Free energy of the spin-½ XXZ model on the honeycomb lattice at T = 8

The infinite honeycomb lattice has sites A and B in each cell (x,y). The bonds are A–B, A–B(−1,0), A–B(0,−1) and their translates, where a bare letter means cell 0. Each site has Pauli matrices X, Y, Z, and H is the sum of −XᵢXⱼ − YᵢYⱼ − 3 ZᵢZⱼ over bonds. Bound f = −T ln tr e^(−H/T) per site.

Bounds are rounded outwards (lower ones down, upper ones up). Gaps and their scale Δ come from the printed numbers, and Δ is rounded up.

Cover the lattice with copies of a tile of N sites. The product of their Gibbs states gives Nf ≤ −T ln tr e^(−H_tile/T) + ⟨cut bonds⟩ (Gibbs–Bogoliubov). For a lower bound, put bonds related by H's symmetries in one class, and divide each coupling in the tile by the share of its class that the tiles keep. H is then the mean of that tiling's symmetric images, and as f is concave in H, Nf is at least the scaled tile's free energy.

The tile 1 = A, 2 = B has these levels, with Sᶻ = ΣZᵢ/2.
Sᶻ = 0: on ↑↓, ↓↑, [3, −2; −2, 3] gives 1, 5
Sᶻ = ±1: −3
The trace is 2e^(3/8) + e^(−1/8) + e^(−5/8) ≈ 4.3277, and the cut bonds average zero, so f ≤ −5.8601. Scaling 1–2 by 3 makes the trace 2e^(9/8) + e^(−3/8) + e^(−15/8) ≈ 7.001, so f ≥ −7.7843.

The tile 1 = B(0,−1), 2 = A, 3 = B, 4 = A(0,1), repeated by (1,0) and (0,2), has these levels.
Sᶻ = 0: on ↑↑↓↓, ↑↓↑↓, ↑↓↓↑, ↓↑↑↓, ↓↑↓↑, ↓↓↑↑, [−3, −2, 0, 0, 0, 0; −2, 9, −2, −2, 0, 0; 0, −2, 3, 0, −2, 0; 0, −2, 0, 3, −2, 0; 0, 0, −2, −2, 9, −2; 0, 0, 0, 0, −2, −3] gives −3.404, 3 − 2√10, 1.178, 3, 3 + 2√10, 11.226
Sᶻ = ±1: on ↑↑↑↓, ↑↑↓↑, ↑↓↑↑, ↓↑↑↑, [−3, −2, 0, 0; −2, 3, −2, 0; 0, −2, 3, −2; 0, 0, −2, −3] gives −1 − 2√2, 1 − 2√5, −1 + 2√2, 1 + 2√5
Sᶻ = ±2: −9
With them unrounded, the trace is 2e^(9/8) + 2e^(0.48) + 2e^(0.43) + e^(0.43) + e^(0.42) + … ≈ 20.229, so f ≤ −6.0142. Scaling 1–2, 2–3, 3–4 by 2 makes the trace 2e^(9/4) + 2e^(0.96) + 2e^(0.87) + e^(0.85) + e^(0.83) + … ≈ 36.736, so f ≥ −7.2076.

The tile 1 = B, 2 = A(1,0), 3 = B(1,0), 4 = A(0,1), 5 = B(0,1), 6 = A(1,1), repeated by (3,0) and (1,1), has these levels.
Sᶻ = 0: −6.996, −1 − √33 (×2), 1 − √57 (×2), −6.515, 1.591, 2, 4 (×2), −1 + √33 (×2), 8 (×2), 8.134, 1 + √57 (×2), 10, 19.404, 20.381
Sᶻ = ±1: −7.446, −4√3 (×2), −6.342 (×2), −6, 1.330, 3.377 (×2), 6, 4√3 (×2), 8.965 (×2), 12.116
Sᶻ = ±2: on ↑↑↑↑↑↓, ↑↑↑↑↓↑, ↑↑↑↓↑↑, ↑↑↓↑↑↑, ↑↓↑↑↑↑, ↓↑↑↑↑↑, [−6, −2, 0, −2, 0, 0; −2, −6, −2, 0, 0, 0; 0, −2, −6, 0, 0, −2; −2, 0, 0, −6, −2, 0; 0, 0, 0, −2, −6, −2; 0, 0, −2, 0, −2, −6] gives −10, −8 (×2), −4 (×2), −2
Sᶻ = ±3: −18
With them unrounded, the trace is 2e^(9/4) + 2e^(5/4) + 4e^(1) + 2e^(0.93) + e^(0.87) + … ≈ 102.326, so f ≤ −6.1708. Scaling 1–2, 2–3, 1–4, 4–5, 3–6, 5–6 by 3/2 makes the trace 2e^(27/8) + 2e^(15/8) + 4e^(3/2) + 2e^(1.40) + e^(1.31) + … ≈ 174.7, so f ≥ −6.8841.

These are the bounds from the most compact tiles found, with times that leave out that search.
N | bonds kept | f ≥ | f ≤ | time
2 | 1 of 3 | −7.7843 | −5.8601 | 0.01 s
4 | 3 of 6 | −7.2076 | −6.0142 | <0.01 s
6 | 6 of 9 | −6.8841 | −6.1708 | 0.01 s
10 | 11 of 15 | −6.7754 | −6.2318 | 0.1 s

Now order the sites by y, then x, then letter. Give each a shield, a few earlier sites, and let h be its bonds to earlier sites. By strong subadditivity, f is at least the mean over sites of ⟨h⟩ − T[S(site and shield) − S(shield)]. Each term alone is at least −T ln λmax(R), where R is e^(−h/T) traced over the site.
A has the earlier neighbours B(−1,0), B(0,−1), and R has eigenvalues 2.000, 2.100, 2.628 (×2). Its shield then grows by B(1,−1), B(2,−1), B(3,−1).
B has the earlier neighbour A, and R = 2.164. Its shield then grows by B(1,−1), B(−1,0), B(2,−1), B(3,−1).
So −4 ln(2.628 × 2.164) gives f ≥ −6.96. The Markov entropy decomposition instead minimizes that mean over density matrices that agree wherever their images under H's symmetries overlap, with shields grown to k sites. Its gap to the best tiling's f ≤ −6.2318 is given relative to Δ = 0.947, the most that the best lower bound lets f lie below −T ln 2.
k | unknown averages | f ≥ | gap/Δ | time
1 | 4 | −6.8097 | 61% | 0.09 s
2 | 6 | −6.6210 | 41% | 0.07 s
3 | 19 | −6.5251 | 31% | 0.1 s
4 | 102 | −6.4929 | 28% | 0.3 s
5 | 455 | −6.4917 | 27% | 2 s

These are some uncertified averages in the density matrices that attain those bounds, with a dash where none of them holds the sites.
average | k = 1 | k = 2 | k = 5
⟨XX⟩ on A, B | 0.052 | 0.054 | 0.074
⟨ZZ⟩ on A, B | 0.491 | 0.445 | 0.355
⟨ZZ⟩ on B(−1,0), B(0,−1) | 0.941 | 0.437 | 0.147
⟨ZZ⟩ on A, B(1,−1) | – | 0.944 | 0.101

For comparison, the high-temperature series −T ln 2 − (33/4)T⁻¹ + (9/2)T⁻² + (235/8)T⁻³ is no bound. It is set beside the bounds on f here.
T | k = 4 ≥ | tiles ≤ | series
32 | −22.434 | −22.366 | −22.433
16 | −11.586 | −11.452 | −11.581
8 | −6.493 | −6.231 | −6.449
4 | −4.655 | −4.023 | −4.095
2 | −4.502 | −3.455 | −0.714